Hydrogen in a hard sphere with a trigonal field

In atomic units and without spin, H = ½p² − 1/r + 0.003(x³ − 3xy²) in the continuum ball r < 6, with ψ = 0 at its wall. Enclose E, the lowest level with L_z ≡ 1 mod 3 and odd parity in z. Levels are counted within that sector.

Bounds are rounded outwards (lower ones and floors down, upper ones up). Gaps come from the printed numbers.

Split off U = 0.003(x³ − 3xy²), which is at least −0.648 in the ball. The rest separates, and local energies bound its first levels:
level | orbital (m) | at least | with U = −0.648
1 | 3d (1) | 0.1803 | −0.4677
2 | 4f (−2) | 0.4215 | −0.2265
3 | 5g (1) | 0.6875 | 0.0395
4 | 4d (1) | 0.8020 | 0.1540
5 | 6h (−2) | 0.9829 | 0.3349
6 | 6h (4) | 0.9829 | 0.3349
7 | 5f (−2) | 1.1933 | 0.5453

Try f = r²(6 − r)Y(2, 1), where Y(ℓ, m) are normalized spherical harmonics with Condon–Shortley signs.
  (x³ − 3xy²)Y(2, 1) = r³[−(2√7/21)Y(3, −2) − (4√231/231)Y(5, 4) + (2√77/231)Y(5, −2)], and ⟨r³⟩ = 4536/55.
With ⟨½p²⟩ = 1/2 and ⟨1/r⟩ = 1/4, E ≤ 0.5 − 0.25 ≤ 0.2500, and the variance is 0.1316. Temple's bound E ≥ ⟨H⟩ − variance/(ρ − ⟨H⟩) needs a floor ρ under level 2 but above ⟨H⟩, and −0.2265 is too low.

To raise it, replace U by sU − 0.648(1 − s), so that every level rises with s. A floor ρ for one level then stays valid at larger s. There, each negative root of (H − ρ)v = μ(H − ρ)²v in a basis gives a floor ρ + 1/μ for one of the levels below (Lehmann). With 225 polynomials, and each s chosen beforehand from their Ritz values:
s | floor used | new floors, from level 1 | seconds, given the matrices
0.3 | 0.5453 for level 7 | −0.2746, −0.0326, 0.2321, 0.3469, 0.5280, 0.5308 | 0.2
0.55 | 0.5280 for level 5 | −0.1156, 0.1282, 0.3899, 0.5056 | 0.02
0.7 | 0.5056 for level 4 | −0.0211, 0.2243, 0.4833 | 0.02
1 | 0.4833 for level 3 | 0.1658, 0.4159 | 0.02
With ρ = 0.4159 as the floor for level 2, the single function f gives E ≥ 0.25000 − 0.1316/0.1659 ≥ −0.55. Four orthogonal functions, each normalized, do better:
function | row of H | row of H² | coefficient
r²(6 − r)Y(2, 1) | 0.2500, 0.2412, −0.0672, −0.0733 | 0.19407, 0.60785, −0.07281, −0.12976 | 30
r²(6 − r)(r − 21/5)Y(2, 1) | 0.2412, 1.0331, −0.0417, −0.0597 | 0.60785, 2.47697, −0.11891, −0.21545 | −7
r³(6 − r)Y(3, −2) | −0.0672, −0.0417, 0.5347, 0 | −0.07281, −0.11891, 0.61920, 0.01272 | 1
r⁵(6 − r)Y(5, 4) | −0.0733, −0.0597, 0, 1.2500 | −0.12976, −0.21545, 0.01272, 2.95307 | 1
That mixture has ⟨H⟩ ≈ 169.0922/951 ≈ 0.1778, ⟨H²⟩ ≈ 36.86208/951 ≈ 0.03876 and variance 0.00715, so 0.147 ≤ E ≤ 0.178.

Lehmann's lower bound is Temple's for the best mixture. Here it and Ritz's upper bound use polynomials in r, x, y and z that vanish at the wall, and Δ ≈ 0.250 is the distance to level 2.
degree | functions | Lehmann from 0.4159 | Ritz | gap/Δ | seconds, given the matrices
3 | 1 | −0.55 | 0.26 | 3.2 | 0.003
4 | 3 | 0.146 | 0.174 | 0.11 | 0.003
5 | 6 | 0.156 | 0.171 | 0.060 | 0.003
6 | 11 | 0.1593 | 0.1674 | 0.032 | 0.003
7 | 18 | 0.16540 | 0.16601 | 0.0024 | 0.004
9 | 39 | 0.16575 | 0.16590 | 6.0e-4 | 0.004
11 | 72 | 0.1658869 | 0.1658885 | 6.4e-6 | 0.006
13 | 120 | 0.16588817 | 0.16588830 | 5.2e-7 | 0.01
The first floor, −0.2265, is below E itself.

The best function has ⟨x³ − 3xy²⟩ ≈ −9.81 (f has 0), and its largest weights are 0.9546 on Y(2, 1), 0.0392 on Y(3, −2), 0.0047 on Y(5, 4), 6.9e-4 on Y(4, 1) and 5.1e-4 on Y(5, −2) (uncertified).

Scaling the applied field:
factor | steps in s | level 2's floor before | after | lower | upper
0.1 | 1 | 0.3567 | 0.4214 | 0.180199 | 0.180200
0.3 | 1 | 0.2271 | 0.4210 | 0.179062 | 0.179063
0.7 | 3 | −0.0321 | 0.4187 | 0.173326 | 0.173327
1 | 4 | −0.2265 | 0.4159 | 0.165888 | 0.165889
1.3 | 6 | −0.4209 | 0.4119 | 0.155604 | 0.155605